24 spin-polarized electrons on Haldane's sphere at 2l = 46 with V₁ repulsion

N = 24 spin-polarized electrons share the 47 orbitals of one Landau level on a sphere, a finite shell with l = 23. That is the value 2l = 2 N − 2 of the composite-fermion liquid ν = 1/2 state. With n_m the number of pairs of angular momentum 2l − m (m odd), and Haldane's pseudopotentials V_m as coefficients,
H = n₁.
Bound the ground-state energy E.

Bounds are rounded outwards (lower ones down, upper ones up), and the certificate's constant down. Gaps come from the printed numbers, and the shares of the excess are rounded to sum to 100%.

The 23 numbers n_m ≥ 0 sum to 276. Spread evenly over the pair states they give 23.23, the mean energy of all 1.6×10¹³ states. The occupations 01111000000111111110000000001111111100000011110 of the L_z orbitals give E ≤ 15.22. An unrestricted determinant (0.8 s) gives E ≤ 14.24. Gaps to the best upper bound are given as shares of the 8.99 gained below that mean.

Minimizing ⟨H⟩ over mean n_m, under conditions that every state obeys, bounds E from below. The rank-k density multipole has the square G_k = 24 + 2 Σ R_k(m) n_m ≥ 0, where the 6j symbol in R_k(m) = 47(−1)^m{23 23 46−m; 23 23 k} makes it a polynomial in x = (46 − m)(47 − m)/1104 − 1: R₁ = x, R₂ = (1104 x² + x − 368)/735. The 23 holes form h_m = n_m − (1/47) w_m ≥ 0 pairs in a channel of w_m states, so n₁ ≥ 91/47, n₃ ≥ 87/47, n₅ ≥ 83/47 and so on.
The G_k with k ≤ 6 leave the bound at the trivial 0.
With G₁, …, G₈ alone, the minimum 0.61 has n₁ ≈ 0.614, n₃ ≈ 63.33, n₉ ≈ 16.58, n₁₁ ≈ 73.24, n₂₁ ≈ 49.66, n₂₃ ≈ 31.01, n₃₃ ≈ 1.06, n₃₅ ≈ 39.14 and n₄₅ ≈ 1.36, where R₈ ≈ −0.457, 0.265, −0.225, 0.072, −0.266, −0.090, −0.190, −0.384, 0.935 and G₁ = G₂ = G₃ = G₄ = G₅ = G₆ = G₇ = G₈ = 0. Dually, with rounded multipliers, every V_m ≥ 0.1469 + 0.4221 R₁ + 0.6258 R₂ + 0.7060 R₃ + 0.6496 R₄ + 0.4901 R₅ + 0.2902 R₆ + 0.1201 R₇ + 0.0257 R₈, and Σ R_k n_m ≥ −12, so E ≥ 276·0.1469 − 12·3.3296 ≥ 0.58.
Each row gives the bound, and the multipole that its minimum violates most, both from unrounded n_m.
conditions | E ≥ | gap | worst multipole | time
G_k, k ≤ 6 | 0.00 | 158% | G₁₅ = −81 | 5 ms
G_k, k ≤ 8 | 0.61 | 152% | G₁₁ = −35 | 9 ms
G_k, k ≤ 10 | 0.61 | 152% | G₁₁ = −35 | 10 ms
G_k, k ≤ 12 | 0.74 | 150% | G₁₆ = −32 | 10 ms
G_k, k ≤ 16 | 1.65 | 140% | G₁₇ = −61 | 60 ms
G_k, k ≤ 20 | 3.24 | 122% | G₃₀ = −26 | 0.1 s
G_k, k ≤ 28 | 3.24 | 122% | G₃₀ = −23 | 0.1 s
G_k, k ≤ 46 | 3.27 | 122% | all ≥ 0 | 0.5 s
all G_k, holes | 3.28 | 122% | all ≥ 0 | 0.7 s

A rounded certificate for the full linear program subtracts
0.2092 G₁ + 0.2768 G₂ + 0.2693 G₃ + 0.2066 G₄ + 0.1232 G₅ + 0.0508 G₆ + 0.0104 G₇ + 0.0032 G₁₂ + 0.0167 G₁₃ + 0.0471 G₁₄ + 0.0835 G₁₅ + 0.104 G₁₆ + 0.1029 G₁₇ + 0.0821 G₁₈ + 0.0479 G₁₉ + 0.0149 G₂₀ + 0.0002 G₂₉ + 0.0016 G₃₀ + 0.0026 G₃₄ + 0.0083 h₁₉ + 0.0018 h₃₇ + 0.0009 h₄₃
from H, leaving the constant −39.66143 and pair energies ≥ 0.15526. So E ≥ 276·0.15526 − 39.66143 ≥ 3.19. The best trial state's excess of 11.05 over that sits, by unrounded values, in G₄ (14%), G₃ (12%), G₅ (11%), G₁₆ (9%), G₁₇ (8%) and G₁₅ (8%), with the other 38% in smaller terms. The unrounded certificate, which isn't printed, proves the stronger 3.28.

For cubic O, O†O + OO† has no three-body part, so it constrains the n_m too. Its positivity for O = a†a†a† (T1: 65 blocks up to 8×8, 0.3 s) gives 6.60 (gap 85%). Adding O = a†a†a (T2: 69 blocks up to 23×23, 0.6 s) gives 9.35 (gap 54%). In all, 9.35 ≤ E ≤ 14.24, with the lower bound from the run with T2, whose own certificate isn't printed.

The mean n_m for m ≤ 19 at each optimum, and the structure factor from all the unrounded n_m (uncertified):
m | x | spread evenly | linear program | + T1, T2 | best trial
1 | 0.88 | 23.23 | 3.28 | 9.35 | 14.23
3 | 0.71 | 22.21 | 51.17 | 35.98 | 28.36
5 | 0.56 | 21.19 | 14.11 | 20.94 | 22.33
7 | 0.41 | 20.17 | 3.31 | 13.80 | 16.32
9 | 0.27 | 19.15 | 26.92 | 17.48 | 18.17
11 | 0.14 | 18.13 | 16.42 | 22.97 | 20.79
13 | 0.02 | 17.11 | 31.93 | 19.96 | 20.03
15 | −0.10 | 16.09 | 9.25 | 17.15 | 16.87
17 | −0.21 | 15.06 | 25.05 | 13.35 | 13.84
19 | −0.32 | 14.04 | 1.17 | 12.36 | 12.48
G_k/24 for k = 1, …, 12, linear program: 0, 0, 0, 0, 0, 0, 0, 3.29, 2.08, 1.52, 1.66, 0.
+ T1, T2: 0.00, 0.03, 0.07, 0.14, 0.24, 0.39, 0.73, 1.77, 1.60, 1.04, 0.75, 0.58.
Best trial: 0.04, 0.12, 0.21, 0.32, 0.42, 0.52, 0.62, 1.34, 1.11, 0.71, 0.64, 0.59.

Adding ⟨H⟩ ≤ 14.24 and extremizing each quantity proves that every ground state has 20.94 ≤ ⟨n₃⟩ ≤ 37.26, 4.16 ≤ ⟨G₈⟩ ≤ 67.29 and G₁ ≤ 26.4. As L(L + 1) = 552 G₁, its angular momentum is L ≤ 120, out of a possible 276.